Moment hierarchy for a Kitaev–Heisenberg–Γ-type model on a three-coordinated tetragonal net, K = (−1, −1), J = −0.3, Γ = 0.2

Spins 1/2 with Pauli matrices σ = (X, Y, Z) sit on an infinite three-coordinated tetragonal net. Its 3D cell has eight sites (A1 to A8), and A4(1,0,0) is A4 shifted by (1,0,0) cells. Each cell's twelve bonds form two symmetry classes:
class 1, K₁ = −1: x-bonds A1–A2, A3–A4, A5–A6, A7–A8; y-bonds A1–A8, A2–A7, A3–A6, A4–A5 (making squares)
class 2, K₂ = −1: z-bonds A1–A4(1,0,0), A2–A3, A5–A8(0,1,1), A6–A7(0,1,0) (making dimers)
H = Σ K σᵞᵢσᵞⱼ + J Σ σᵢ·σⱼ + Γ Σ (σᵅᵢσᵝⱼ + σᵝᵢσᵅⱼ) counts each bond once, with J = −0.3 and Γ = 0.2. Here γ is the bond's own axis, and α and β are the other two. Bound the ground-state energy per site, e.

Bounds and proved ranges are rounded outwards (lower ends down, upper ends up). Gaps and percentages come from the printed numbers.

Let k₁, k₂ be the means of ⟨σᵞσᵞ⟩ over each class, c₁, c₂ those of ⟨σ·σ⟩ over each class and g₁, g₂ those of ⟨σᵅσᵝ + σᵝσᵅ⟩ over each class. Then e = −k₁ − 0.5 k₂ − 0.3 c₁ − 0.15 c₂ + 0.2 g₁ + 0.1 g₂. A symmetry that permutes the bonds' axes permutes X, Y and Z with them, by a rotation that includes time reversal if the permutation is odd. One bond is diagonal in Bell states, with levels 1.9, 0.7, −1.7, −0.9. Term by term, e ≥ −(3/2) × 1.7 = −2.5500.

Any state bounds e from above. These repeat a unit along the given cell vectors, perhaps with commuting or disjoint gates on top, so that interval arithmetic can evaluate them on the infinite lattice.
optimized unit | repeated by | e ≤
eight unentangled spins | (1,0,0) (0,1,0) (0,0,1) | −1.05 + 10⁻⁶
eight spins with 12 commuting gates exp(−iθSᶻSᶻ), one a bond, in local axes | (1,0,0) (0,1,0) (0,0,1) | −1.2033
one 16-site cluster | (1,1,0) (1,0,1) (0,1,1) | −1.2381
one 16-site cluster joined by four 4-site gates | (1,1,0) (1,0,1) (0,1,1) | −1.2515

The matrix ⟨P†Q⟩ over any list of operators is positive semidefinite in every state. A ground state averaged over symmetries keeps its energy, so entries can be equated under translations and 16 point operations, and many vanish or coincide by spin symmetries and time reversal. Optimizing over the remaining entries, or moments, is a semidefinite program, whose dual certificate is verified in interval arithmetic. The list is centred on A1, with 1 included, and reach is the sum of an operator's sites' distances from the centre, in bonds. For example, with A1, A2, A8, A4(1,0,0) as sites 0 to 3, the matrix's real part includes
P \ Q | X₀ | X₁ | X₂ | iZ₀Y₃ | iZ₀Z₁
X₀ | 1 | k₁ | ⟨X₀X₂⟩ | ⟨Y₀Y₃⟩ | (1/2)g₁
X₁ | k₁ | 1 | ⟨X₁X₂⟩ | 0 | (1/2)g₁
X₂ | ⟨X₀X₂⟩ | ⟨X₁X₂⟩ | 1 | 0 | 0
iZ₀Y₃ | ⟨Y₀Y₃⟩ | 0 | 0 | 1 | ⟨Z₁Y₃⟩
iZ₀Z₁ | (1/2)g₁ | (1/2)g₁ | 0 | ⟨Z₁Y₃⟩ | 1

rung | operators added (how many) | moments | e ≥ | relative gap to −1.2515 | seconds
1 | X, Y, Z to reach 1 (12); H's own bond strings to reach 1 (15) | 23 | −1.5200 | 21% | <0.1
2 | X, Y, Z to reach 2 (27); H's own bond strings to reach 3 (45) | 265 | −1.4978 | 20% | <0.1
3 | other Pauli strings on bonds to reach 1 (12) | 370 | −1.4287 | 14% | 0.1
4 | products of spins two steps apart to reach 2 (72) | 1105 | −1.4051 | 12% | 0.8
5 | three-spin products to reach 2 (81) | 1105 | −1.3880 | 11% | 2
6 | X, Y, Z to reach 3 (51); other Pauli strings on bonds to reach 3 (36); three-spin products to reach 4 (270) | 4119 | −1.3420 | 7.2% | 27
Three-spin products live on connected triples.

Starting from rung 5's −1.3880, each group of operators is either dropped or extended by one shell, and the extensions' gains were used to choose rung 6:
operators | e ≥ if dropped | next reach (how many) | moments | e ≥ if extended
X, Y, Z | −1.3923 | 3 (51) | 1821 | −1.3691
H's own bond strings | −1.3962 | 5 (90) | 2510 | −1.3661
other Pauli strings on bonds | −1.3902 | 3 (36) | 1713 | −1.3666
products of spins two steps apart | −1.4012 | not run | – | –
three-spin products | −1.4051 | 3 (243) | 1713 | −1.3463
Dropping three-spin products costs most, 0.0171 or 13% of that rung's gap. Of the extensions that were run, that of three-spin products gains most, 0.0417 or 31% of that rung's gap. Adding other Pauli strings on bonds gained 0.0691 at first, but only 0.0022 of that is lost by dropping them now.

Rung 6 raises the −2.5500 found by hand to −1.3420, with a separate certificate that isn't printed. So −1.3420 ≤ e ≤ −1.2515, which is 0.2015 to 0.2920 below the unentangled state's −1.05. Diagonalizing 16 sites with periods (1,1,0) (1,0,1) (0,1,1) gives an uncertified −1.2788. Minimizing and maximizing a mean under rung 5 and e ≤ −1.2515 bounds it too.
symmetry-averaged mean | rung 6, uncertified | best trial state | proved range
k₁ | 0.503 | 0.462 | 0.267 to 0.658
k₂ | 0.553 | 0.492 | 0.176 to 0.886
c₁ | 0.708 | 0.846 | not run
c₂ | 0.661 | 0.715 | not run
g₁ | −0.748 | −0.934 | not run
g₂ | −1.014 | 0.040 | −1.831 to 0.838

At other values of Γ, rung 5 and a state with commuting gates, its repeating unit and angles chosen afresh for each row, give these bounds, beside some of the rung's uncertified means:
Γ | e ≥ | e ≤ | relative gap | g₁ | g₂
−0.4 | −1.7152 | −1.5734 | 9.0% | 0.91 | 1.09
−0.2 | −1.4274 | −1.3130 | 8.7% | 0.87 | 1.08
0 | −1.1841 | −1.0975 | 7.9% | 0.00 | 0.00
0.4 | −1.6638 | −1.3512 | 23% | −0.85 | −1.16
0.6 | −1.9542 | −1.5318 | 28% | −0.90 | −1.15
1 | −2.5521 | −2.1210 | 20% | −0.94 | −1.15